The saturation field of a spin-(½, 1) Heisenberg strip with two sites, one square and four pentagons per cell

Each cell n ∈ ℤ has spins aₙ and bₙ of lengths ½ and 1 (ħ = 1), and

H = H₀ − h Sᶻ_total, with H₀ = Σₙ [aₙ·aₙ₊₁ + aₙ·bₙ₊₁ + bₙ·aₙ₊₂ + bₙ·bₙ₊₂].

Bracket h_sat, the least h at which the polarized state is a ground state.

Upper bounds are rounded up.

The polarized state has ⟨H₀⟩ = 1/4 + 2 × 1/2 + 1 = 2.25 per cell. A magnon (one spin lowered by a step) of momentum k costs an eigenvalue of h + T, where the Hermitian matrix T has

T_aa = −3 + cos k, T_bb = −3 + 2 cos 2k, T_ab = 0.5√2 (e^(ik) + e^(−2ik)).

With u = cos k, det(h + T) = h² + 4u²h + uh − 8h − 12u² − 2u + 14. This is h(h − 3) at k = 0 and (h − 4)(h − 1) at k = π. Over all k, the largest root in h occurs at k ≈ 0.556π. Below it a magnon lowers the energy, so h_sat ≥ h₁ ≈ 5.51896.

For each spin let ν = s − Sᶻ and β = S⁺/√(2s). Then, summing the quadratic form over sites, H = const + β†(h + T)β + V, with

V = Σₙ [ν(aₙ)ν(aₙ₊₁) + ν(aₙ)ν(bₙ₊₁) + ν(bₙ)ν(aₙ₊₂) + ν(bₙ)ν(bₙ₊₂) + (h − 3) ν(bₙ)(ν(bₙ) − 1)/2].

Every part is nonnegative at h₁, so h_sat = h₁ exactly.

For comparison, H is the sum of the translates of

K = a₂·a₃ + a₂·b₃ + b₁·a₃ + b₁·b₃ − h[(1/2) (aᶻ₂ + aᶻ₃) + (1/3) (bᶻ₁ + bᶻ₂ + bᶻ₃)],

whose polarized state lies below all its states with 1, 2, 3 and 4 magnons beyond h ≈ 8.2122, 6.729, 5.203 and 4.027 respectively (no larger number needs more than the highest of these), so h_sat ≤ 8.213. Adding to K the best terms that cancel between translates gives 5.51897.

With coupling g on bₙ·bₙ₊₂, the cluster a₁…b₃ confirms each h₁ as h_sat to 0.00001:

g | h₁ | reached at
−1 | 4.1095 | k ≈ 0.829π
0.25 | 4.3245 | k ≈ 0.719π
0.5 | 4.5 | cos k = −1/2
1.5 | 7.2593 | k ≈ 0.520π
2 | 9.1703 | k ≈ 0.510π
3 | 13.1010 | k ≈ 0.504π